Raising a lower bound a few operators at a time: 4 electrons in 4 orbitals of 1,3-pentadiene with the three bonds at C1 each 32° out of plane

1,3-pentadiene (C₅H₈, SMILES C=C/C=C/C, with its heavy atoms numbered from the left), with the three bonds at C1 each 32° out of plane. Bond lengths in Å: C1–C2 1.33. We keep 4 electrons in 4 atom-centred combinations of RHF/6-31G orbitals, and freeze the other 34. They are 1 = sp(C1→C2), 2 = sp(C2→C1), 3 = sp(C1), 4 = p(C2).

Let a_p and b_p remove an up and a down electron from orbital p, and E_pq = a_p†a_q + b_p†b_q. Then H = Σ h_pq E_pq + ½ Σ (pq|rs) (E_pq E_rs − δ_qr E_ps) is defined by these rounded integrals, with h_pq = h_qp and (pq|rs) = (qp|rs) = (rs|pq). Any others are set to zero. That can drop small repulsion integrals. With that and the rounding, this H is only a model of the active space. Energies are in millihartree.
h11 = −1923, h22 = −1848, h33 = −1680, h44 = −1525, h12 = −647, h13 = −67, h14 = 30, h23 = 92, h24 = 10, h34 = −107
(11|11) = 833, (11|22) = 544, (11|33) = 576, (11|44) = 404, (22|22) = 840, (22|33) = 371, (22|44) = 601, (33|33) = 627, (33|44) = 307, (44|44) = 583
(12|12) = 15, (13|13) = 55, (14|14) = 3, (23|23) = 11, (24|24) = 67, (34|34) = 5
(11|12) = 26, (11|13) = 4, (11|14) = 10, (11|23) = −12, (11|24) = −17, (11|34) = −18, (22|12) = 24, (22|13) = −5, (22|14) = 4, (22|23) = −55, (22|24) = −24, (22|34) = −10, (33|12) = −2, (33|13) = 20, (33|23) = 20, (33|24) = −3, (33|34) = −17, (44|13) = −9, (44|14) = 2, (44|23) = −36, (44|24) = −37, (44|34) = −9
(12|23) = −5, (12|24) = −2, (12|34) = 3, (13|24) = 16, (13|34) = −2, (23|24) = 7, (24|34) = −6

E₀ is the lowest energy of this finite-basis H for 4 electrons with total spin 0. ⟨H⟩ is linear in the moments γ_pq = ⟨E_pq⟩ and Γ(pq|rs) = ⟨E_pq E_rs⟩ − δ_qr γ_ps, the spin-free one- and two-electron reduced density matrices (RDMs). As H is real, we can take the state to be real, with γ_pq = γ_qp and Γ(pq|rs) = Γ(rs|pq) = Γ(qp|sr). Minimizing ⟨H⟩ over all values of the moments that meet a chosen set of necessary conditions is a semidefinite program, and gives a lower bound (the variational 2-RDM method, or bootstrap).

Our operators are the excitations E_pq, the triplet excitations M_pq = √6 b_p†a_q, the singlet pairs S_pq = b_q a_p + b_p a_q, the triplet pairs T_pq = √6 a_q a_p, the hole pairs S† and T†, and c_p = √2 a_p and c†. The square roots only clear fractions. Averaging a state over all directions of its spin leaves γ and Γ unchanged, so we always do so, for trial states too. Then γ and Γ determine the averages of our operators' products. Normal ordering gives
⟨E_pq†E_rs⟩ = δ_pr γ_qs + Γ(qp|rs)
⟨M_pq†M_rs⟩ = 3δ_pr γ_qs − Γ(qp|rs) − 2Γ(qs|rp)
⟨S_pq†S_rs⟩ = Γ(pr|qs) + Γ(ps|qr)
⟨T_pq†T_rs⟩ = Γ(pr|qs) − Γ(ps|qr)
For holes, add 2δ_pq w_rs + 2δ_rs w_pq − δ_ps w_rq − δ_rq w_ps to each Γ(pq|rs), where w = δ − γ.

The N-representability conditions that we impose are:
- Sum rules, two for the number of electrons and one for the total spin: Σ γ_pp = 4, Σ_r Γ(pq|rr) = 3γ_pq and Σ_r Γ(pr|rq) = 0.
- Box bounds: 0 ≤ γ_pp ≤ 2, 0 ≤ Γ(pp|qq) ≤ 4, and any other γ is within ±1 and Γ within ±2.
- ⟨A†A⟩ ≥ 0 for each single operator A above.
- The square O†O has ⟨O†O⟩ ≥ 0 for every real combination O of the operators in a chosen basis, so that their moment matrix ⟨A†B⟩ is positive semidefinite. It has a block for each type of operator, and the constant 1 counts as type E. Complete blocks give the P (S, T), Q (S†, T†) and G (E, M) conditions.

This H is small enough to diagonalize, so we do that first. To make a trial state, we take the main kets of the exact lowest state, and optimize and round their amplitudes. This trial state, which we don't normalize, gives an upper bound. In its kets, pq creates the singlet pair a_p†b_q† + a_q†b_p†, and pp creates a_p†b_p†.
ψ = 50|22 33⟩ + 48|12 34⟩ + 47|12 33⟩ + 43|11 34⟩ + 40|22 34⟩ + 36|11 33⟩ + 23|11 44⟩ + 20|12 44⟩ + 14|22 44⟩ + 3|13 24⟩ − 2|11 22⟩ + 2|13 44⟩ + 2|23 44⟩ − 2|24 33⟩ − |11 23⟩ − |11 24⟩ + |13 22⟩
Its energy is U ≈ −5562.313, and its correlation energy, counted from the determinant of its most occupied natural orbitals, is 47. The orbitals hold 0.98, 1.01, 1.26 and 0.74 electrons, each rounded separately. By the gap we mean U minus the lower bound, and by a gain or loss a rise or fall of the lower bound. We also solve with complete blocks beforehand, and use that bound and E₀ to judge our progress and decide when to stop.

We start with the operators that act only within orbitals {1, 2} or {3, 4}:
Complete blocks: c, c†
Block E: 1, E11, E12, E21, E22, E33, E34, E43, E44
Block M: M11, M12, M21, M22, M33, M34, M43, M44
Block S: all but S13, S14, S23 and S24
Block S†: all but S13†, S14†, S23† and S24†
Block T: T12, T34
Block T†: T12†, T34†
The bound is then −6444.

At each step we look for single operators or small groups that would rule out the current minimizer, and shortlist them, mainly by cheap estimates that use ψ. We try each candidate by solving again, and keep the one that raises the bound most per operator. Those that we show or work through are picked afterwards: the winner, and a sample that favours large gains and violations. Choices are made before rounding, and ties or very near ties are broken arbitrarily. Gains, losses and computed bounds follow from the rounded gaps, so a very small gain or loss shows as zero. Moments, matrix entries, weights and other diagnostics are each rounded from unrounded values, so they can disagree in the last digits, or show as zero when small. Numbers are computed in floating point unless they are called proved. Proved bounds are rounded outwards, and the windows between them come from the printed numbers, as do percentages. By the minimizer we mean the optimal moments, taken near their analytic centre if they aren't unique.

The dual solution is a certificate: it writes ⟨H⟩ as the bound plus nonnegative terms, such as weighted squares. A term's slack is its value in ψ, so the slacks add up to the gap and show where the bound, or ψ, falls short. In a tight certificate, an operator's square can therefore have a large weight only if the operator nearly annihilates ψ. A certificate's split into squares isn't unique, so squares that we quote in different places can come from different splits. In tables, O combines the new operators, and perhaps some already in the basis, so that its square has a negative average at the minimizer.

Step 1. The gap is 882. We try 35 candidates, and show 10.
Terms with most slack, taking at most one from each block: 88(2 + Γ(23|33)) has 176; 62(2 − Γ(22|23)) has 123; 39(2 + Γ(24|33)) has 76.
The off-diagonal moments that lower the minimizer's energy most, relative to ψ, are Γ(22|23) = 2 (0.00 in ψ; coefficient −110 in ⟨H⟩, counting every term with this moment), Γ(24|44) = 2 (−0.01 in ψ; coefficient −74 in ⟨H⟩) and Γ(23|44) = 2 (0.01 in ψ; coefficient −72 in ⟨H⟩).
add | O | ⟨O†O⟩ | in ψ | gain
E32 | E32 + 0.8 E11 − 0.8 E12 | −5.8 | 0.39 | 430
M13 | M13 + 0.9 M34 − 0.7 M33 | −17 | 2.2 | 182
M23 | M23 − 0.8 M33 − 0.8 M43 | −18 | 1.7 | 419
M24, M31, M42 | M33 − M34 − 0.8 M24 − 0.8 M31 − 0.8 M42 | −55 | 1.5 | 383
M31 | M31 − 0.8 M21 + 0.8 M22 | −18 | 1.2 | 215
M32 | M32 + 0.7 M12 + 0.7 M21 | −16 | 1.0 | 421
S23 | S23 − 0.8 S44 + 0.7 S33 | −11 | 1.0 | 358
S24 | S24 − S44 | −7.6 | 0.62 | 144
S23† | S23† − 0.8 S22† − 0.7 S12† | −11 | 0.4 | 416
S24† | S24† − 0.7 S34† − 0.7 S44† | −11 | 0.5 | 153
We keep E32, which moves an electron from sp(C2→C1) to sp(C1). The new certificate has E32 in the square of E22 + 0.75 E44 − 0.68 E32 + 0.07 E21 − 2.14 + …, with weight 111, and its cross terms with E32 supply all of the coefficient −10 of Γ(12|32) in ⟨H⟩.

Step 2. The gap is 452. We try 38 candidates, and show 7.
Slack in each block or other part of the certificate, leaving out any that rounds to zero: box bounds 365, single operators 1, E 53, M 11, S 3, S† 4, c 6, c† 9.
Terms with most slack: 32(2 + Γ(13|33)) has 64; 28(2 + Γ(24|33)) has 55; 26(2 − Γ(24|44)) has 52.
Off the diagonal, the energy is lowered most by Γ(24|44) = 2 (−0.01 in ψ; coefficient −74 in ⟨H⟩), Γ(13|33) = −2 (0.01 in ψ; coefficient 40 in ⟨H⟩), Γ(11|14) = −2 (0.00 in ψ; coefficient 20 in ⟨H⟩) and Γ(13|44) = 2 (0.02 in ψ; coefficient −18 in ⟨H⟩).
The minimizer has Γ(12|31) = −1.98 (0.02 in ψ; coefficient 0 in ⟨H⟩), Γ(11|22) = 0.57, Γ(11|23) = −0.09, Γ(11|33) = 1.10, Γ(12|21) = 0.57 and Γ(13|31) = −0.76. For O = T12 − 0.6 T13,
⟨O†O⟩ = [Γ(11|22) − Γ(12|21)] + 0.36[Γ(11|33) − Γ(13|31)] − 1.2[Γ(11|23) − Γ(12|31)] = 0.00 + 0.67 − 2.27 = −1.60, against 0.69 in ψ.
Adding T13 would constrain Γ(14|33), whose box-bound term has slack 16. It gains 22.
Other candidates:
add | O | ⟨O†O⟩ | in ψ | gain
E24 | E24 + 0.7 E33 − 0.7 E34 | −5.2 | 0.45 | 186
E42 | E42 − 0.8 E34 + 0.7 E33 | −5.4 | 0.72 | 209
M13 | M13 + 0.9 M34 − 0.7 M33 | −17 | 2.2 | 107
M24 | M24 + 0.7 M12 + 0.7 M43 | −14 | 3.0 | 136
M31 | M31 − 0.8 M33 + 0.8 M34 | −17 | 1.5 | 123
M42 | M42 + 0.8 M34 + 0.7 M44 | −16 | 2.3 | 105
We keep E42, which moves an electron from sp(C2→C1) to p(C2). The operator E42 + 1.3 E32 puts an electron into the bonding combination of p(C2) and sp(C1), φ4 + 1.3φ3 (where φ_p is orbital p), which already holds 1.93 electrons. So its square averages to only 0.089 in ψ, against 0.64 for E42 alone. The new certificate has E42 in the square of E42 + 0.94 E32 − 0.53 E44 + 1.18 + …, with weight 64, and its cross terms with E42 supply −68 of the coefficient −74 of Γ(24|44) in ⟨H⟩.

Step 3. The gap is 243.3. We try 36 candidates, and show 12.
Terms with most slack: 32(2 + Γ(13|33)) has 64; 18(2 − Γ(14|43)) has 36; 16(2 + Γ(11|14)) has 32.
(a) The minimizer has Γ(13|33) = −2 (0.01 in ψ; coefficient 40 in ⟨H⟩) and Γ(14|33) = 2 (−0.02 in ψ; coefficient 0 in ⟨H⟩). For A = M31, B = M34 and C = M33,
⟨A†A⟩ = 3γ11 − 2Γ(11|33) − Γ(13|31) = 1.54
⟨A†B⟩ = 3γ14 − Γ(13|34) − 2Γ(14|33) = −5.72, ⟨B†B⟩ = 3γ44 − 2Γ(33|44) − Γ(34|43) = 0.34
⟨A†C⟩ = 3γ13 − 3Γ(13|33) = 6.48, ⟨B†C⟩ = 3γ34 − 3Γ(33|34) = 0.81, ⟨C†C⟩ = 3γ33 − 3Γ(33|33) = 2.11
So O = A + 0.8B − 0.7C has ⟨O†O⟩ = −16, against 1.3 in ψ.
Adding M31 would constrain Γ(13|33), Γ(14|43), Γ(14|33), Γ(13|44) and Γ(13|43), whose box-bound terms have slack 64 + 36 + 16 + 16 + 8 = 140. It gains 113.5.
(b) The minimizer has Γ(13|33) = −2 (0.01 in ψ; coefficient 40 in ⟨H⟩), γ11 = 1.00, γ13 = 0.16, γ33 = 1.18, Γ(11|33) = 1.10, Γ(13|31) = −0.76 and Γ(33|33) = 0.48. For O = S13† + S33†,
⟨O†O⟩ = [2 − γ11 − γ33 + Γ(11|33) + Γ(13|31)] + [4 − 4γ33 + 2Γ(33|33)] + 2[2Γ(13|33) − 2γ13] = 0.16 + 0.24 − 8.64 = −8.24, against 0.52 in ψ.
Adding S13† would constrain Γ(13|33) and Γ(14|33), whose box-bound terms have slack 64 + 16 = 80. It gains 126.4.
(c) The minimizer has Γ(13|43) = 2 (0.01 in ψ; coefficient −4 in ⟨H⟩) and Γ(13|33) = −2 (0.01 in ψ; coefficient 40 in ⟨H⟩). For A = M13, B = M34 and C = M33,
⟨A†A⟩ = 3γ33 − 2Γ(11|33) − Γ(13|31) = 2.10
⟨A†B⟩ = −3Γ(13|43) = −6, ⟨B†B⟩ = 3γ44 − 2Γ(33|44) − Γ(34|43) = 0.34
⟨A†C⟩ = −3Γ(13|33) = 6, ⟨B†C⟩ = 3γ34 − 3Γ(33|34) = 0.81, ⟨C†C⟩ = 3γ33 − 3Γ(33|33) = 2.11
So O = A + 0.9B − 0.7C has ⟨O†O⟩ = −17, against 2.2 in ψ.
Adding M13 would constrain Γ(13|33), Γ(14|43), Γ(14|33), Γ(13|44) and Γ(13|43), whose box-bound terms have slack 64 + 36 + 16 + 16 + 8 = 140. It gains 96.1.
Gains from other candidates: E13 → 114.8; E31 → 119.0; M14 → 80.0; S13 → 113.4; S14 → 87.4; S23 → 6.7; T14, T23 and T24 → 13.3; T14 and T24 → 8.6; T13† and T14† → 11.3.
We keep S13†, which puts a singlet pair into sp(C1→C2) and sp(C1).

Step 4. The gap is 116.9. We try 33 candidates, and show 11.
Slack by part: box bounds 56, E 33, M 3, S 2, S† 16, c 5, c† 2.
(a) The minimizer has Γ(13|22) = −1.91 (0.02 in ψ; coefficient −10 in ⟨H⟩). For A = T12† and B = T23†,
⟨A†A⟩ = 6 − 3γ11 − 3γ22 + Γ(11|22) − Γ(12|21) = 0
⟨A†B⟩ = 3γ13 + Γ(12|23) − Γ(13|22) = 2.01, ⟨B†B⟩ = 6 − 3γ22 − 3γ33 + Γ(22|33) − Γ(23|32) = 1.16
So O = A − 0.8B has ⟨O†O⟩ = −2.5, against 0.67 in ψ.
Adding T23† gains 25.0.
(b) The minimizer has Γ(14|44) = 2 (−0.01 in ψ; coefficient 4 in ⟨H⟩), Γ(11|14) = −2 (0.00 in ψ; coefficient 20 in ⟨H⟩), γ11 = 1.00, γ14 = −0.10, γ44 = 0.82, Γ(11|11) = 0.43, Γ(11|44) = 0.88, Γ(14|41) = −0.28 and Γ(44|44) = 0.12. For O = E14 − 0.8 E44 + 0.7 E11,
⟨O†O⟩ = [γ44 + Γ(14|41)] + 0.64[γ44 + Γ(44|44)] + 0.49[γ11 + Γ(11|11)] − 1.6Γ(14|44) + 1.4[γ14 + Γ(11|14)] − 1.12Γ(11|44) = 0.54 + 0.60 + 0.70 − 3.20 − 2.94 − 0.99 = −5.29, against 0.75 in ψ.
Adding E14 would constrain Γ(14|44) and Γ(11|14), whose box-bound terms have slack 16 + 16 = 32. It gains 49.2.
(c) The minimizer has Γ(13|43) = 2 (0.01 in ψ; coefficient −4 in ⟨H⟩), γ33 = 1.18 and Γ(33|33) = 0.48. For O = S33† − 0.9 S14†,
⟨O†O⟩ = [4 − 4γ33 + 2Γ(33|33)] + 0.81[2 − γ11 − γ44 + Γ(11|44) + Γ(14|41)] − 3.6Γ(13|43) = 0.24 + 0.63 − 7.20 = −6.33, against 0.79 in ψ.
Adding S14† would constrain Γ(14|44), Γ(11|14), Γ(13|44) and Γ(13|43), whose box-bound terms have slack 16 + 16 + 16 + 8 = 56. It gains 57.2.
Gains from other candidates: E31 → 34.9; M14 → 53.9; M32 → 19.1; M41 → 50.1; S13 → 11.5; S14 → 50.8; S23 → 26.8; T14† and T23† → 25.9.
We keep S14†, which puts a singlet pair into sp(C1→C2) and p(C2). The operator S14† + 1.3 S13† puts an electron into the bonding combination of p(C2) and sp(C1), φ4 + 1.3φ3, which already holds 1.93 electrons. So its square averages to only 0.093 in ψ, against 0.70 for S14† alone. The new certificate has S14† in the square of S13† + 0.66 S14† − 0.61 S22† − 0.27 S34† + …, with weight 23, and its cross terms with S14† supply −8.0 of the coefficient −18 of Γ(13|44) in ⟨H⟩.

If a square averages to −v at the minimizer, forcing it up to zero should raise the bound by about kv²/2, where k is its stiffness. A new operator often gains more than that, since it allows other squares too. One extra solve gives the stiffness of every square: 1/k = gᵀ(∇²Φ)⁻¹g, where g is the gradient of that average with respect to the independent moments, and Φ = −μ Σ log det is the interior-point solver's barrier, summed over the blocks and scalar inequalities, at the central path's point with μ = gap/200. These estimates can be a poor guide, so we leave them out at steps where box bounds account for much of the gap.

Step 5. The gap is 59.7. We try 33 candidates, and show 9.
Terms with most slack: the square of S13† + 0.35 S12† + 0.28 S33† + 0.06 S44† + … with weight 34 has 18; the square of E44 − 0.99 E32 − 0.92 E42 − 1.64 + … with weight 66 has 15; the square of c1† + c2† + 0.23 c3† − 0.03 c4† with weight 107 has 7.
(a) The minimizer has Γ(11|13) = 0.40 (0.01 in ψ; coefficient 8 in ⟨H⟩), Γ(11|11) = 0.41, Γ(11|12) = 0.48, Γ(11|22) = 0.58, Γ(11|23) = −0.20, Γ(11|33) = 1.15, Γ(12|21) = 0.57, Γ(12|31) = −0.26 and Γ(13|31) = −0.69. For O = S11 − S13 − 0.8 S12,
⟨O†O⟩ = 2Γ(11|11) + [Γ(11|33) + Γ(13|31)] + 0.64[Γ(11|22) + Γ(12|21)] − 4Γ(11|13) − 3.2Γ(11|12) + 1.6[Γ(11|23) + Γ(12|31)] = 0.82 + 0.46 + 0.74 − 1.60 − 1.54 − 0.74 = −1.86, against 0.55 in ψ.
Adding S13 would give the enlarged matrix the lowest eigenvalue −0.81, whose eigenvector's square has stiffness 110, which suggests a gain of 36. It gains 20.1.
(b) The minimizer has Γ(12|41) = 0.64 (0.00 in ψ; coefficient 0 in ⟨H⟩) and Γ(13|22) = −0.48 (0.02 in ψ; coefficient −10 in ⟨H⟩). For A = S23†, B = S12† and C = S14†,
⟨A†A⟩ = 2 − γ22 − γ33 + Γ(22|33) + Γ(23|32) = 0.53
⟨A†B⟩ = −γ13 + Γ(12|23) + Γ(13|22) = −1.01, ⟨B†B⟩ = 2 − γ11 − γ22 + Γ(11|22) + Γ(12|21) = 1.15
⟨A†C⟩ = Γ(12|43) + Γ(13|42) = 0.57, ⟨B†C⟩ = −γ24 + Γ(11|24) + Γ(12|41) = 0.94, ⟨C†C⟩ = 2 − γ11 − γ44 + Γ(11|44) + Γ(14|41) = 0.78
So O = A + 0.9B − 0.9C has ⟨O†O⟩ = −2.3, against 0.92 in ψ.
Adding S23† would give eigenvalue −1.1 and stiffness 2.2, so we expect 1.3. It gains 33.4.
(c) The minimizer has Γ(12|41) = 0.64 (0.00 in ψ; coefficient 0 in ⟨H⟩), γ24 = −0.144 (−0.03 in ψ; coefficient 20 in ⟨H⟩), Γ(11|24) = 0.15 (−0.02 in ψ; coefficient −34 in ⟨H⟩), γ22 = 1.02, γ44 = 0.77, Γ(11|44) = 0.82 and Γ(14|41) = −0.29. For O = M14 + 0.9 M12,
⟨O†O⟩ = [3γ44 − 2Γ(11|44) − Γ(14|41)] + 0.81[3γ22 − 2Γ(11|22) − Γ(12|21)] + 1.8[3γ24 − 2Γ(11|24) − Γ(12|41)] = 0.96 + 1.08 − 2.47 = −0.43, against 2.0 in ψ.
Adding M14 would give eigenvalue −1.8 and stiffness 1.0, so we expect 1.6. It gains 14.6.
Gains from other candidates: E23 → 15.8; E24 → 21.0; M23 → 19.4; M23 and M24 → 26.0; M24 → 18.8; T14† and T23† → 9.0.
We keep S23†, which puts a singlet pair into sp(C2→C1) and sp(C1). The operator S23† + S13† puts an electron into the bonding combination of sp(C2→C1) and sp(C1→C2), φ2 + φ1, which already holds 1.99 electrons. So its square averages to only 0.016 in ψ, against 0.43 for S23† alone. The new certificate has S23† in the square of S23† + 0.97 S13† + 0.38 S33† − 0.25 S14† + …, with weight 64.

Step 6. The gap is 26.31. We try 33 candidates, and show 8.
Slack by part: E 7.1, M 3.8, S 1.2, S† 7.0, T 0.1, c 6.6, c† 0.5.
Terms with most slack: the square of c1 − 0.92 c2 − 0.43 c3 + 0.38 c4 with weight 103 has 7; the square of S13† + 0.79 S23† − 0.39 S33† − 0.37 S34† + … with weight 45 has 5; the square of E44 + 0.97 E22 + 0.4 E34 − 2.24 + … with weight 153 has 4.1.
(a) The minimizer has Γ(13|33) = 0.20 (0.01 in ψ; coefficient 40 in ⟨H⟩) and γ13 = 0.19 (0.02 in ψ; coefficient −134 in ⟨H⟩). For A = E31, B = E32, C = E33 and D = E34,
⟨A†A⟩ = γ11 + Γ(13|31) = 0.30
⟨A†B⟩ = γ12 + Γ(13|32) = 0.38, ⟨B†B⟩ = γ22 + Γ(23|32) = 0.44
⟨A†C⟩ = γ13 + Γ(13|33) = 0.39, ⟨B†C⟩ = γ23 + Γ(23|33) = −0.07, ⟨C†C⟩ = γ33 + Γ(33|33) = 1.89
⟨A†D⟩ = γ14 + Γ(13|34) = −0.02, ⟨B†D⟩ = γ24 + Γ(23|34) = −0.17, ⟨C†D⟩ = γ34 + Γ(33|34) = 1.48, ⟨D†D⟩ = γ44 + Γ(34|43) = 1.37
So O = A − 0.6B − 0.6C + 0.5D has ⟨O†O⟩ = −0.30, against 0.16 in ψ.
Adding E31 would give eigenvalue −0.22 and stiffness 130, so we expect 3.1. It gains 10.37.
(b) The minimizer has γ13 = 0.19 (0.02 in ψ; coefficient −134 in ⟨H⟩) and Γ(14|44) = 0.10 (−0.01 in ψ; coefficient 4 in ⟨H⟩). For A = M43, B = M44 and C = M41,
⟨A†A⟩ = 3γ33 − 2Γ(33|44) − Γ(34|43) = 1.89
⟨A†B⟩ = 3γ34 − 3Γ(34|44) = 1.85, ⟨B†B⟩ = 3γ44 − 3Γ(44|44) = 1.87
⟨A†C⟩ = 3γ13 − 2Γ(13|44) − Γ(14|43) = 0.71, ⟨B†C⟩ = 3γ14 − 3Γ(14|44) = −0.42, ⟨C†C⟩ = 3γ11 − 2Γ(11|44) − Γ(14|41) = 1.64
So O = A − B − 0.6C has ⟨O†O⟩ = −0.71, against 0.62 in ψ.
Adding M41 would give eigenvalue −0.40 and stiffness 3.6, so we expect 0.29. It gains 2.06.
Gains from other candidates: M13 → 2.04; M32 → 0.65; S13 → 4.81; S24† → 8.23; T13† → 0.27; T23† and T24† → 2.41.
We keep E31, which moves an electron from sp(C1→C2) to sp(C1). The operator E31 − E32 takes an electron from the antibonding combination of sp(C1→C2) and sp(C2→C1), φ1 − φ2, which holds only 0.013 electrons. So its square averages to only 0.010 in ψ, against 0.36 for E31 alone. The new certificate has E31 in the square of E31 − 0.63 E32 + 0.23 E42 − 0.39 + …, with weight 136, and its cross terms with E31 supply −107 of the coefficient −134 of γ13 in ⟨H⟩.

Step 7. The gap is 15.94. We try 31 candidates, and show 8.
Slack by part: E 6.3, M 1.0, S 0.7, S† 3.9, T 0.1, T† 0.1, c 3.8.
(a) The minimizer has Γ(12|41) = 0.16 (0.00 in ψ; coefficient 0 in ⟨H⟩) and Γ(14|22) = −0.12 (0.00 in ψ; coefficient 8 in ⟨H⟩). For A = E41, B = E21, C = E22 and D = E42,
⟨A†A⟩ = γ11 + Γ(14|41) = 0.65
⟨A†B⟩ = Γ(12|41) = 0.16, ⟨B†B⟩ = γ11 + Γ(12|21) = 1.55
⟨A†C⟩ = Γ(14|22) = −0.12, ⟨B†C⟩ = γ12 + Γ(12|22) = 1.48, ⟨C†C⟩ = γ22 + Γ(22|22) = 1.46
⟨A†D⟩ = γ12 + Γ(14|42) = 0.62, ⟨B†D⟩ = Γ(12|42) = −0.08, ⟨C†D⟩ = Γ(22|24) = −0.13, ⟨D†D⟩ = γ22 + Γ(24|42) = 0.61
So O = A − 0.9B + 0.9C − 0.8D has ⟨O†O⟩ = −0.34, against 0.066 in ψ.
Adding E41 would give eigenvalue −0.18 and stiffness 1.8, so we expect 0.03. It gains 6.03.
(b) The minimizer has Γ(14|34) = −0.10 (−0.01 in ψ; coefficient 0 in ⟨H⟩) and Γ(24|34) = 0.05 (−0.02 in ψ; coefficient −12 in ⟨H⟩). For A = M41, B = M42 and C = M34,
⟨A†A⟩ = 3γ11 − 2Γ(11|44) − Γ(14|41) = 1.69
⟨A†B⟩ = 3γ12 − 2Γ(12|44) − Γ(14|42) = 1.87, ⟨B†B⟩ = 3γ22 − 2Γ(22|44) − Γ(24|42) = 2.09
⟨A†C⟩ = −3Γ(14|34) = 0.31, ⟨B†C⟩ = −3Γ(24|34) = −0.16, ⟨C†C⟩ = 3γ44 − 2Γ(33|44) − Γ(34|43) = 0.36
So O = A − 0.9B − 0.8C has ⟨O†O⟩ = −0.48, against 0.30 in ψ.
Adding M41 and M42 would give eigenvalue −0.64 and stiffness 0.032, so we expect 0.01. They gain 3.50, and separately they gain 1.34 and 1.20.
Gains from other candidates: E13 → 2.23; M13 → 0.46; M23 → 1.45; M31 and M42 → 2.80; S13 → 1.78; T13† and T23† → 1.14.
We keep E41, which moves an electron from sp(C1→C2) to p(C2). The operator E41 − E42 takes an electron from the antibonding combination of sp(C1→C2) and sp(C2→C1), φ1 − φ2, which holds only 0.013 electrons. So its square averages to only 0.022 in ψ, against 0.63 for E41 alone. The new certificate has E41 in the square of E42 − 0.8 E41 − 0.47 E44 + 0.36 E11 + …, with weight 82.

Step 8. The gap is 9.91. We try 30 candidates.
Off the diagonal, the energy is lowered most by γ13 = 0.056 (0.024 in ψ; coefficient −134 in ⟨H⟩), γ14 = −0.07 (−0.01 in ψ; coefficient 60 in ⟨H⟩) and Γ(11|14) = −0.10 (0.00 in ψ; coefficient 20 in ⟨H⟩).
As a check, we then solve for each operator not yet in block E, with these gains: E13 → 1.36; E14 → 2.13; E23 → 0.90; E24 → 0.72.
And for each not yet in block M: M13 → 0.10; M14 → 1.48; M23 → 0.54; M24 → 0.52; M31 → 0.48; M32 → 0.29; M41 → 2.08; M42 → 0.16.
And for each not yet in block S: S13 → 0.94; S14 → 0.50; S23 → 0.20; S24 → 0.43.
And for each not yet in block S†: S24† → 4.23.
And for each not yet in block T: T13 → 1.97; T14 → 0.06; T23 → 0.07; T24 → 0.04.
And for each not yet in block T†: T13† → 0.04; T14† → 0.07; T23† → 0.06; T24† → 1.97.
The best of these is also the best of our candidates. We keep S24†, which puts a singlet pair into sp(C2→C1) and p(C2). To see why S24† and S14† go together, note that S24†|12 33⟩ = −S14†|22 33⟩. These kets have amplitudes 47 and 50 in ψ, so they cancel in S24† + 0.94 S14†. Its square averages to 0.010 in ψ, against 0.56 for S24† alone. The new certificate has S24† in the square of S14† + 0.96 S24† + 0.22 S13† − 0.17 S22† + …, with weight 71.

Step 9. The gap is 5.68. We try 30 candidates, and show 12.
(a) The minimizer has Γ(13|34) = 0.08 (0.04 in ψ; coefficient −4 in ⟨H⟩) and Γ(34|43) = 0.6145 (0.6114 in ψ; coefficient 5 in ⟨H⟩). For A = T34 and B = T13,
⟨A†A⟩ = Γ(33|44) − Γ(34|43) = 0.0001
⟨A†B⟩ = Γ(13|34) − Γ(14|33) = 0.113, ⟨B†B⟩ = Γ(11|33) − Γ(13|31) = 1.82
So O = A − 0.06B has ⟨O†O⟩ = −0.0069, against 0.0037 in ψ.
Adding T13 would give eigenvalue −0.0078 and stiffness 12000, so we expect 0.37. It gains 0.58.
(b) The minimizer has Γ(13|24) = 0.04 (0.01 in ψ; coefficient 32 in ⟨H⟩) and Γ(24|42) = −0.380 (−0.376 in ψ; coefficient 67 in ⟨H⟩). For A = E42, B = E41, C = E32 and D = E13,
⟨A†A⟩ = γ22 + Γ(24|42) = 0.6341
⟨A†B⟩ = γ12 + Γ(14|42) = 0.6200, ⟨B†B⟩ = γ11 + Γ(14|41) = 0.6322
⟨A†C⟩ = Γ(23|42) = −0.4581, ⟨B†C⟩ = Γ(14|32) = −0.4171, ⟨C†C⟩ = γ22 + Γ(23|32) = 0.3827
⟨A†D⟩ = Γ(13|24) = 0.0437, ⟨B†D⟩ = Γ(13|14) = −0.011, ⟨C†D⟩ = Γ(13|23) = 0.021, ⟨D†D⟩ = γ33 + Γ(13|31) = 0.63
So O = A − 0.67B + 0.5C − 0.1D has ⟨O†O⟩ = −0.0019, against 0.0065 in ψ.
Adding E13 would give eigenvalue −0.0072 and stiffness 22000, so we expect 0.57. It gains 0.97.
Gains from other candidates: E13 and E24 → 1.54; M13 and M24 → 0.35; M31 and M32 → 1.07; M32 → 0.02; S13 and S14 → 0.69; S14 → 0.21; T14 and T24 → 0.58; T23 → 0.36; T24 → 0.18; T24† → 0.58.
We keep E13, which moves an electron from sp(C1) to sp(C1→C2).

Step 10. The gap is 4.71. We try 28 candidates, and show 11.
Slack by part: E 1.84, M 0.38, S 0.21, S† 2.04, T 0.12, T† 0.12.
Terms with most slack: the square of S14† + 0.84 S24† − 0.46 S23† + 0.39 S11† + … with weight 49 has 0.8; the square of E42 − 0.6 E41 + 0.59 E31 − 0.29 E44 + … with weight 132 has 0.8.
(a) The minimizer has Γ(14|32) = −0.412 (−0.417 in ψ; coefficient 0 in ⟨H⟩) and Γ(13|44) = 0.043 (0.024 in ψ; coefficient −18 in ⟨H⟩). For A = E13, B = E23, C = E14 and D = E44,
⟨A†A⟩ = γ33 + Γ(13|31) = 0.6347
⟨A†B⟩ = Γ(13|32) = −0.6194, ⟨B†B⟩ = γ33 + Γ(23|32) = 0.6281
⟨A†C⟩ = γ34 + Γ(13|41) = 0.4566, ⟨B†C⟩ = Γ(14|32) = −0.4119, ⟨C†C⟩ = γ44 + Γ(14|41) = 0.378
⟨A†D⟩ = Γ(13|44) = 0.043, ⟨B†D⟩ = Γ(23|44) = 0.022, ⟨C†D⟩ = Γ(14|44) = −0.026, ⟨D†D⟩ = γ44 + Γ(44|44) = 0.86
So O = A + 0.7B − 0.5C − 0.08D has ⟨O†O⟩ = −0.0044, against 0.0044 in ψ.
Adding E14 and E23 would give eigenvalue −0.019 and stiffness 2700, so we expect 0.49. They gain 1.18, and separately they gain 0.42 and 0.26.
(b) The minimizer has Γ(34|43) = 0.617 (0.611 in ψ; coefficient 5 in ⟨H⟩) and Γ(13|34) = 0.074 (0.042 in ψ; coefficient −4 in ⟨H⟩). For A = T34 and B = T13,
⟨A†A⟩ = Γ(33|44) − Γ(34|43) = 0.0002
⟨A†B⟩ = Γ(13|34) − Γ(14|33) = 0.109, ⟨B†B⟩ = Γ(11|33) − Γ(13|31) = 1.81
So O = A − 0.06B has ⟨O†O⟩ = −0.0064, against 0.0037 in ψ.
Adding T13 would give eigenvalue −0.0067 and stiffness 17000, so we expect 0.38. It gains 0.49.
(c) The minimizer has Γ(34|43) = 0.617 (0.611 in ψ; coefficient 5 in ⟨H⟩) and Γ(24|33) = −0.056 (−0.035 in ψ; coefficient −6 in ⟨H⟩). For A = T34 and B = T23,
⟨A†A⟩ = Γ(33|44) − Γ(34|43) = 0.0002
⟨A†B⟩ = Γ(23|34) − Γ(24|33) = 0.093, ⟨B†B⟩ = Γ(22|33) − Γ(23|32) = 1.97
So O = A − 0.05B has ⟨O†O⟩ = −0.0042, against 0.0036 in ψ.
Adding T23 would give eigenvalue −0.0044 and stiffness 21000, so we expect 0.20. It gains 0.28.
Gains from other candidates: E24 → 0.57; M31 → 0.57; M31 and M32 → 1.03; M42 → 0.32; S13 → 0.03; T14 and T24 → 0.61; T13† and T23† → 0.61; T24† → 0.49.
We keep E14 and E23. Note that E23|12 33⟩ = −E13|22 33⟩. These kets have amplitudes 47 and 50 in ψ, so they cancel in E23 + 0.94 E13. Its square averages to 0.024 in ψ, against 0.63 for E23 alone. The new certificate has E23 in the square of E13 + 0.71 E23 − 0.45 E14 − 0.14 E44 + …, with weight 145, and its cross terms with E23 supply −29 of the coefficient −72 of Γ(23|44) in ⟨H⟩.

Step 11. The gap is 3.53. We try 27 candidates, and show 7.
Slack by part: E 1.85, M 0.29, S 0.12, S† 1.16, T 0.06, T† 0.05.
Terms with most slack: the square of S44† − 0.91 S33† − 0.74 S11† − 0.7 S14† + … with weight 11 has 0.8; the square of E31 + 0.7 E42 − 0.47 E32 − 0.33 E41 + … with weight 122 has 0.6.
Off the diagonal, the energy is lowered most by γ13 = 0.036 (0.024 in ψ; coefficient −134 in ⟨H⟩), γ23 = −0.004 (0.002 in ψ; coefficient 184 in ⟨H⟩) and Γ(24|24) = −0.016 (−0.003 in ψ; coefficient 67 in ⟨H⟩).
add | lowest eigenvector of the enlarged matrix | eigenvalue −v | eigenvector's square in ψ | k | kv²/2 | gain
E24 | 0.6 E24 − 0.5 E22 + 0.4 E14 + 0.3 E21 + … | −0.014 | 0.0013 | 5300 | 0.52 | 1.13
M31, M32 | 0.7 M34 − 0.4 M32 + 0.4 M31 − 0.3 M33 + … | −0.018 | 0.0056 | 2300 | 0.37 | 0.41
M32, M41, M42 | 0.6 M34 − 0.5 M42 + 0.4 M41 + 0.3 M44 + … | −0.045 | 0.0067 | 710 | 0.72 | 0.65
M41, M42 | 0.6 M34 + 0.5 M41 − 0.4 M42 + 0.3 M44 + … | −0.038 | 0.0090 | 820 | 0.59 | 0.60
S14, S24 | 0.5 S24 − 0.4 S44 − 0.4 S14 + 0.4 S12 + … | −0.011 | 0.0033 | 7900 | 0.48 | 0.42
T23 | T34 − 0.07 T12 − 0.04 T23 | −0.0015 | 0.0031 | 32000 | 0.04 | 0.06
T13† | T12† + 0.04 T13† + 0.03 T34† | −0.00092 | 0.0038 | 33000 | 0.01 | 0.03
We keep E24, which moves an electron from p(C2) to sp(C2→C1). Note that E24|11 34⟩ = −E14|12 34⟩. These kets have amplitudes 43 and 48 in ψ, so they cancel in E24 + 0.9 E14. Its square averages to 0.012 in ψ, against 0.36 for E24 alone. The new certificate has E24 in the square of E31 + 0.98 E22 − 0.88 E24 − 0.45 E14 − 2.1 + …, with weight 60.

Step 12. The gap is 2.401. We try 23 candidates, and show 8.
Slack by part: E 1.22, M 0.16, S 0.07, S† 0.61, T 0.17, T† 0.17.
Terms with most slack: the square of S33† + 0.78 S14† + 0.55 S24† + 0.31 S34† + … with weight 35 has 0.5; the square of E44 + 0.86 E22 − 0.46 E21 − 1.54 + … with weight 213 has 0.38; the square of T12 + 0.97 T34 with weight 44 has 0.17.
Off the diagonal, the energy is lowered most by γ13 = 0.034 (0.024 in ψ; coefficient −134 in ⟨H⟩), γ23 = −0.004 (0.002 in ψ; coefficient 184 in ⟨H⟩), Γ(24|24) = −0.009 (−0.003 in ψ; coefficient 67 in ⟨H⟩) and Γ(23|44) = 0.018 (0.014 in ψ; coefficient −72 in ⟨H⟩).
add | eigenvector | −v | in ψ | k | kv²/2 | gain
M31 | 0.7 M34 + 0.4 M12 − 0.3 M33 + 0.06 M31 + … | −0.0030 | 0.0017 | 24000 | 0.11 | 0.129
M31, M32 | 0.5 M34 − 0.4 M32 + 0.4 M31 − 0.3 M33 + … | −0.019 | 0.0057 | 1300 | 0.23 | 0.426
M32, M41, M42 | 0.6 M34 − 0.5 M42 + 0.4 M41 + 0.3 M44 + … | −0.026 | 0.0053 | 1200 | 0.41 | 0.480
M41, M42 | 0.6 M34 + 0.4 M41 − 0.4 M42 + 0.3 M44 + … | −0.023 | 0.0074 | 1400 | 0.37 | 0.471
M42 | 0.8 M34 + 0.4 M12 − 0.3 M33 − 0.04 M42 + … | −0.0023 | 0.0021 | 24000 | 0.063 | 0.086
S13, S14, S24 | 0.5 S14 − 0.4 S24 − 0.4 S12 − 0.4 S34 + … | −0.014 | 0.0023 | 4700 | 0.46 | 0.457
S14, S24 | 0.5 S24 − 0.4 S14 + 0.4 S12 + 0.4 S34 + … | −0.013 | 0.0029 | 4300 | 0.36 | 0.364
S24 | 0.6 S44 + 0.5 S12 − 0.4 S34 + 0.08 S24 + … | −0.00083 | 0.00078 | 7000 | 0.002 | 0.003
We keep M41 and M42.

With 14 operators added, the bound is −5564.243 and the gap is 1.930. We stop here, because little is left to gain in this way.

To judge what completing one block would gain, we can add up kv²/2 over the negative eigenvectors that it would have at the last minimizer:
block | lowest eigenvalue | Σ kv²/2 | gain
M | −0.0078 | 0.053 | 0.162
S | −0.0065 | 0.11 | 0.152
T | −0.0016 | 0.071 | 0.146
T† | −0.0016 | 0.071 | 0.146
Completing every block, which gives all of P, Q and G, would leave a gap of 1.624. Adding the T1 and T2 conditions as well, ⟨O†O + OO†⟩ ≥ 0 for every cubic O, would leave 0.454.

To see which of the first 11 choices still matter, we take each out of the final basis in turn:
operators | gain when added | loss if removed now
E32 | 430 | 1.85
E42 | 209 | 2.14
S13† | 126.4 | 0.378
S14† | 57.2 | 0.285
S23† | 33.4 | 0.304
E31 | 10.37 | 1.76
E41 | 6.03 | 2.36
S24† | 4.23 | 0.202
E13 | 0.97 | 1.20
E14, E23 | 1.18 | 1.24
E24 | 1.13 | 0.997

The sum-of-squares certificate for the conditions that we chose, rounded to rational numbers and verified in exact arithmetic, proves E₀ ≥ −5564.244. These are some of its main squares:
weight | operator | slack
300 | E22 + 0.73 E44 + 0.51 E12 − 1.48 + … | 0.27
203 | E11 − 0.46 E12 + 0.46 E21 − 1.3 + … | 0.10
97 | E42 − 0.62 E41 − 0.56 E13 + 0.4 E31 + … | 0.26
66 | S12† + 0.59 S22† + 0.55 S11† + 0.26 S33† + … | 0.09
58 | M44 + 0.98 M22 + 0.68 M33 + 0.6 M12 + … | 0.16
48 | S12 − 0.59 S11 − 0.54 S22 − 0.36 S44 + … | 0.06

With the trial state, we have proved −5564.244 ≤ E₀ ≤ −5562.312, a window of 1.932, or 4.1% of ψ's correlation energy. Our earlier diagonalization gave E₀ ≈ −5562.766, so the lower bound is off by 1.478 and the upper by 0.454.